A lower bound worked in full for SiF₂⁻ with Si–F1 at 3.4 Å, (3e, 3o)

The model geometry is C2v, with these bond lengths in Å: each Si–F 1.71. Angle: F1–Si–F2 97°. From there Si–F1 is set to 3.4 Å, the pieces moving rigidly. H is the Coulomb Hamiltonian of 3 electrons in the 3 natural orbitals of a ²A″ CASSCF/cc-pVDZ solution, with 15 inner orbitals (12 a′, 3 a″) kept full.

Orbitals (Cs labels; outer means beyond the valence shells):
1 (a′): F1 2p
2 (a″): Si 3pπ
3 (a′): partly outer F1 p

With E_pq = Σ_σ a†_pσ a_qσ, and leaving out the constant energy of the nuclei and inner orbitals, H = Σ h_pq E_pq + ½ Σ (pq|rs)(E_pq E_rs − δ_qr E_ps). The integrals below, rounded to whole millihartrees (mEh), define this finite model, whose lower bounds say nothing about the continuum. Those not related to them by permutation symmetry are zero.
h₁₁ = −1171, h₂₂ = −450, h₃₃ = −83, h₁₃ = 250
(11|11) = 802, (22|22) = 356, (33|33) = 529, (11|22) = 165, (11|33) = 620, (22|33) = 202
(12|12) = 1, (13|13) = 190, (23|23) = 5
(11|13) = −263, (12|23) = 2, (13|22) = 22, (13|33) = −188

Enclose its lowest doublet energy E by a trial state and a certificate short enough to check.

Energy bounds are rounded outwards (lower ones down, upper ones up), and floors on eigenvalues and the certificate's constant are rounded down. Gaps come from the printed energies.

The determinant Φ with occupations |210⟩ has E₀ = 2h₁₁ + h₂₂ + (11|11) + 2(11|22) − (12|12) = −1661. These orthogonal functions have its spin:
E₃₁²Φ/2, with coupling to Φ (13|13) = 190, lies −2h₁₁ + 2h₃₃ − (11|11) + (33|33) − 2(11|22) + 2(22|33) + (12|12) − (23|23) = 1973 above it
On Φ and these, H − E₀ has the lower triangle [0; 190, 1973]. The coefficients 1, −0.1 give E ≤ −1661 − 18.27/1.01 ≤ −1679.08. Full CI, which is numerically exact, gives E ≤ −1679.139, so the correlation energy E₀ − E is 18.139 mEh.

On 3 electrons, H is a sum over pairs of K = (h + h′)/2 + v, where h and h′ act on the pair's two electrons and v is their repulsion. A doublet has on average 1.5 singlet and 1.5 triplet pairs. Each costs at least K's lowest eigenvalue for its spin (the D condition). The normalized pair 11 has 2×(−1171)/2 + 802 = −369.0, and 12 has (−1171 − 450)/2 + 165 ± 1. Here are K's blocks, as rounded lower triangles, each with a floor on its eigenvalues that was proved by exact elimination.
Singlet 11, 13, 22, 33: [−369.0; −195.2, 183.0; 1.0, 2.8, −94.0; 190.0, −89.1, 5.0, 446.0] ≥ −458.2
Singlet 12, 23: [−644.5; 149.0, −59.5] ≥ −680.3
Triplet 12, 23: [−646.5; −145.0, −69.5] ≥ −680.9
Triplet 13: −197.0
So E ≥ −1.5×680.3 − 1.5×680.9 = −2041.8, a gap of 1999% of the correlation energy.

Holes give the Q condition. The full shell has the Fock elements F₁₁ = −1171 + 802 + 2×165 − 1 + 2×620 − 190 = 1010, F₂₂ = −450 + 356 + 2×165 − 1 + 2×202 − 5 = 634, F₃₃ = −83 + 529 + 2×620 − 190 + 2×202 − 5 = 1895 and F₁₃ = −159, and the energy tr(h + F) = 1835. Its 3 holes have −F for h and the same repulsion, and form 1.5 singlet and 1.5 triplet pairs.
Singlet 11, 13, 22, 33: [−208.0; −259.5, −642.5; 1.0, 2.8, −278.0; 190.0, −153.4, 5.0, −1366.0] ≥ −1413.7
Singlet 12, 23: [−656.0; 103.5, −1057.5] ≥ −1082.7
Triplet 12, 23: [−658.0; −99.5, −1067.5] ≥ −1090.4
Triplet 13: −1022.5
So E ≥ 1835 − 1.5×1413.7 − 1.5×1090.4 ≥ −1921.2, a gap of 1334%.

Subtracting squares first does better. Let γ_pq = ⟨E_pq⟩ and Γ_pq,rs = Σ_στ ⟨a†_pσ a†_qτ a_sτ a_rσ⟩ = Γ_qp,sr = Γ_rs,pq in a real state, so that ⟨H⟩ = Σ h_pq γ_pq + ½ Σ (pr|qs) Γ_pq,rs. ‖B‖² is ⟨B†B⟩ summed over any spin components, P†_pq = a†_p↑a†_q↓ + a†_q↑a†_p↓ (one term if p = q), and σ_pq = a†_p σ a_q with Pauli's matrices.
s₁ = ‖P†₁₁ − 0.41P†₁₃ + 0.1P†₃₃‖² = 1.3462 − 1.1681γ₁₁ − 0.1781γ₃₃ + 0.902γ₁₃ + 0.5Γ₁₁,₁₁ + 0.1681Γ₁₃,₁₃ + 0.1681Γ₁₃,₃₁ + 0.005Γ₃₃,₃₃ − 0.82Γ₁₁,₁₃ + 0.1Γ₁₁,₃₃ − 0.082Γ₁₃,₃₃
s₂ = ‖σ₁₃ − 0.1σ₃₁ − 0.01σ₂₂‖² = 0.03γ₁₁ + 0.0003γ₂₂ + 3γ₃₃ − 2.02Γ₁₃,₁₃ − 1.01Γ₁₃,₃₁ − 0.0003Γ₂₂,₂₂ + 0.6Γ₁₁,₃₃ + 0.036Γ₁₂,₂₃ + 0.018Γ₁₂,₃₂
s₃ = ‖P†₁₃ + 0.41P†₁₁ + 0.04P†₃₃‖² = 2.1697 − 1.1681γ₁₁ − 1.0016γ₃₃ − 0.9γ₁₃ + 0.08405Γ₁₁,₁₁ + Γ₁₃,₁₃ + Γ₁₃,₃₁ + 0.0008Γ₃₃,₃₃ + 0.82Γ₁₁,₁₃ + 0.0164Γ₁₁,₃₃ + 0.08Γ₁₃,₃₃

In ⟨H⟩ − 779.1s₁ − 115.4s₂ − 129.3s₃, these coefficients change:
constant: −1.3462×779.1 − 2.1697×129.3 ≥ −1329.37
γ₁₁: −1171 + 1.1681×779.1 − 0.03×115.4 + 1.1681×129.3 ≈ −113.36
γ₂₂: −450 − 0.0003×115.4 ≈ −450.03
γ₃₃: −83 + 0.1781×779.1 − 3×115.4 + 1.0016×129.3 ≈ −160.94
γ₁₃: 500 − 0.902×779.1 + 0.9×129.3 ≈ −86.38
Γ₁₁,₁₁: 401 − 0.5×779.1 − 0.08405×129.3 ≈ 0.58
Γ₁₃,₁₃: 620 − 0.1681×779.1 + 2.02×115.4 − 129.3 ≈ 592.84
Γ₁₃,₃₁: 190 − 0.1681×779.1 + 1.01×115.4 − 129.3 ≈ 46.29
Γ₂₂,₂₂: 178 + 0.0003×115.4 ≈ 178.03
Γ₃₃,₃₃: 264.5 − 0.005×779.1 − 0.0008×129.3 ≈ 260.5
Γ₁₁,₁₃: −526 + 0.82×779.1 − 0.82×129.3 ≈ 6.84
Γ₁₁,₃₃: 190 − 0.1×779.1 − 0.6×115.4 − 0.0164×129.3 ≈ 40.73
Γ₁₂,₂₃: 4 − 0.036×115.4 ≈ −0.15
Γ₁₂,₃₂: 44 − 0.018×115.4 ≈ 41.92
Γ₁₃,₃₃: −376 + 0.082×779.1 − 0.08×129.3 ≈ −322.46
Sharing each, unrounded, among its equal moments gives new integrals, and a new K.
Singlet 11, 13, 22, 33: [−112.20; −25.71, 501.98; 1.00, 2.83, −93.97; 40.73, −258.55, 5.00, 360.07] ≥ −115.74
Singlet 12, 23: [−115.70; −0.71, −98.49] ≥ −115.73
Triplet 12, 23: [−117.70; 0.56, −108.49] ≥ −117.74
Triplet 13: at least 409.40
So E ≥ −1329.37 − 1.5×115.74 − 1.5×117.74 = −1679.59, a gap of 2.5%, and with the short trial state −1679.59 ≤ E ≤ −1679.08.

What each square buys, with the weights optimized afresh each time:
square | E ≥ with those up to it | E ≥ with all but it
s₁ | −1687.4 | −2042
s₂ | −1679.8 | −1683.8
s₃ | −1679.6 | −1679.8

A semidefinite program over all squares of aa, a†a† and a†a (DQG) certifies −1679.153 (a gap of 0.077%, in 0.01 s). Adding T1 and T2′, the sums of two squares of cubic operators whose three-electron terms cancel, gives −1679.140 (exact but for rounding).